Local energies for a lattice exciton on a wheel with five spokes

The bonds ⟨ij⟩ are 1–2, 1–5, 1–6, 2–3, 2–6, 3–4, 3–6, 4–5, 4–6, 5–6. An electron hops with amplitude −t and a hole with −t′. They have energy U on the same site and V on bonded sites. Enclose the lowest eigenvalue E₀ for
  (a) t = 1; t′ = 2; U = −12; V = −2
  (b) t = 1; t′ = 3; U = −8; V = 0
  (c) t = 3; t′ = 2; U = −12; V = 0

Bounds are rounded outwards (lower ones down, upper ones up). Percentages come from the rounded numbers as printed.

(a) Let ψ depend on the particles' sites, in the order named. No off-diagonal element is positive, so by Perron–Frobenius some ground state is nonnegative and has every symmetry. Up to the site permutations (1 2 3 4 5) and (1 2)(3 5), the amplitudes (with their weights) are ψ₁ on [1,1] (5), ψ₂ on [1,2] (10), ψ₃ on [1,3] (10), ψ₄ on [1,6] (5), ψ₅ on [6,1] (5), ψ₆ on [6,6] (1). The weight w counts the configurations that share an amplitude. H is symmetric for the squared norm Σ wψ², and ⟨H⟩ = Σ wψ(Hψ)/Σ wψ². On the amplitudes, H acts as
  (Hψ)₁ = −12ψ₁ − 6ψ₂ − 2ψ₄ − ψ₅
  (Hψ)₂ = −3ψ₁ − 2ψ₂ − 3ψ₃ − 2ψ₄ − ψ₅
  (Hψ)₃ = −3ψ₂ − 3ψ₃ − 2ψ₄ − ψ₅
  (Hψ)₄ = −2ψ₁ − 4ψ₂ − 4ψ₃ − 4ψ₄ − ψ₆
  (Hψ)₅ = −ψ₁ − 2ψ₂ − 2ψ₃ − 6ψ₅ − 2ψ₆
  (Hψ)₆ = −5ψ₄ − 10ψ₅ − 12ψ₆
The row sums are −21, −11, −9, −15, −13, −27, so E₀ ≥ −27 (Gershgorin).

For any positive ψ, the lowest level is a weighted average of the entry-by-entry ratios Hψ/ψ, as the overlap of ψ with that nonnegative ground state shows. So the least ratio is a lower bound (Barta), while ⟨H⟩ is an upper bound. ψ = (4, 2, 1, 2, 2, 6) gives Hψ = (−66, −25, −15, −34, −34, −102), with ratios −16.5, −12.5, −15, −17, −17, −17. The least gives E₀ ≥ −17, and ⟨H⟩ = (−1320 − 500 − 150 − 340 − 340 − 612)/(80 + 40 + 10 + 20 + 20 + 36) = −1631/103 ≤ −15.8349.

ψ = (7, 3, 2, 4, 5, 16) gives Hψ = (−115, −46, −28, −66, −79, −262), with ratios of about −16.43, −15.33, −14, −16.5, −15.8, −16.375. The least gives E₀ ≥ −33/2 = −16.5, and ⟨H⟩ = (−4025 − 1380 − 560 − 1320 − 1975 − 4192)/(245 + 90 + 40 + 80 + 125 + 256) = −177/11 ≤ −16.0909.

ψ = (30, 12, 7, 17, 20, 68) gives Hψ = (−486, −189, −111, −272, −324, −1101), with ratios of about −16.2, −15.75, −15.86, −16, −16.2, −16.19. The least gives E₀ ≥ −81/5 = −16.2, and ⟨H⟩ = (−72900 − 22680 − 7770 − 23120 − 32400 − 74868)/(4500 + 1440 + 490 + 1445 + 2000 + 4624) ≤ −16.1209.

Hence −16.2 ≤ E₀ ≤ −16.1209, a gap of 1.9% of the trial energy's depth below the best unsymmetrized configuration (at −12). Numerically (uncertified) E₀ ≈ −16.1233, so the lower bound has 97% of the slack.

(b) Now
  (Hψ)₁ = −8ψ₁ − 8ψ₂ − 3ψ₄ − ψ₅
  (Hψ)₂ = −4ψ₁ − 4ψ₃ − 3ψ₄ − ψ₅
  (Hψ)₃ = −4ψ₂ − 4ψ₃ − 3ψ₄ − ψ₅
  (Hψ)₄ = −3ψ₁ − 6ψ₂ − 6ψ₃ − 2ψ₄ − ψ₆
  (Hψ)₅ = −ψ₁ − 2ψ₂ − 2ψ₃ − 6ψ₅ − 3ψ₆
  (Hψ)₆ = −5ψ₄ − 15ψ₅ − 8ψ₆
The row sums are −20, −12, −12, −18, −14, −28, so E₀ ≥ −28.

ψ = (3, 2, 2, 3, 3, 6) gives Hψ = (−52, −32, −28, −45, −47, −108), with ratios of about −17.33, −16, −14, −15, −15.67, −18. The least gives E₀ ≥ −18, and ⟨H⟩ = (−780 − 640 − 560 − 675 − 705 − 648)/(45 + 40 + 40 + 45 + 45 + 36) = −4008/251 ≤ −15.9681.

ψ = (9, 5, 4, 7, 8, 19) gives Hψ = (−141, −81, −65, −114, −132, −307), with ratios of about −15.67, −16.2, −16.25, −16.29, −16.5, −16.16. The least gives E₀ ≥ −33/2 = −16.5, and ⟨H⟩ = (−6345 − 4050 − 2600 − 3990 − 5280 − 5833)/(405 + 250 + 160 + 245 + 320 + 361) ≤ −16.1390.

ψ = (29, 17, 14, 24, 29, 68) gives Hψ = (−469, −273, −225, −389, −469, −1099), with ratios of about −16.17, −16.06, −16.07, −16.21, −16.17, −16.16. The least gives E₀ ≥ −389/24 ≥ −16.2084, and ⟨H⟩ = (−68005 − 46410 − 31500 − 46680 − 68005 − 74732)/(4205 + 2890 + 1960 + 2880 + 4205 + 4624) ≤ −16.1496.

Hence −16.2084 ≤ E₀ ≤ −16.1496, a gap of 0.72% of the trial energy's depth below the best unsymmetrized configuration (at −8). Numerically E₀ ≈ −16.1499, so the lower bound has over 99% of the slack.

(c) Now
  (Hψ)₁ = −12ψ₁ − 10ψ₂ − 2ψ₄ − 3ψ₅
  (Hψ)₂ = −5ψ₁ − 5ψ₃ − 2ψ₄ − 3ψ₅
  (Hψ)₃ = −5ψ₂ − 5ψ₃ − 2ψ₄ − 3ψ₅
  (Hψ)₄ = −2ψ₁ − 4ψ₂ − 4ψ₃ − 6ψ₄ − 3ψ₆
  (Hψ)₅ = −3ψ₁ − 6ψ₂ − 6ψ₃ − 4ψ₅ − 2ψ₆
  (Hψ)₆ = −15ψ₄ − 10ψ₅ − 12ψ₆
The row sums are −27, −15, −15, −19, −21, −37, so E₀ ≥ −37.

ψ = (3, 2, 2, 2, 2, 4) gives Hψ = (−66, −35, −30, −46, −49, −98), with ratios −22, −17.5, −15, −23, −24.5, −24.5. The least gives E₀ ≥ −49/2 = −24.5, and ⟨H⟩ = (−990 − 700 − 600 − 460 − 490 − 392)/(45 + 40 + 40 + 20 + 20 + 16) = −3632/181 ≤ −20.0662.

ψ = (8, 4, 3, 6, 6, 16) gives Hψ = (−166, −85, −65, −128, −122, −342), with ratios of about −20.75, −21.25, −21.67, −21.33, −20.33, −21.375. The least gives E₀ ≥ −65/3 ≥ −21.6667, and ⟨H⟩ = (−6640 − 3400 − 1950 − 3840 − 3660 − 5472)/(320 + 160 + 90 + 180 + 180 + 256) ≤ −21.0472.

ψ = (38, 20, 16, 31, 29, 83) gives Hψ = (−805, −419, −329, −655, −612, −1751), with ratios of about −21.18, −20.95, −20.56, −21.13, −21.10, −21.10. The least gives E₀ ≥ −805/38 ≥ −21.1843, and ⟨H⟩ = (−152950 − 83800 − 52640 − 101525 − 88740 − 145333)/(7220 + 4000 + 2560 + 4805 + 4205 + 6889) ≤ −21.0582.

Hence −21.1843 ≤ E₀ ≤ −21.0582, a gap of 1.4% of the trial energy's depth below the best unsymmetrized configuration (at −12). Numerically E₀ ≈ −21.0602, so the lower bound has 98% of the slack.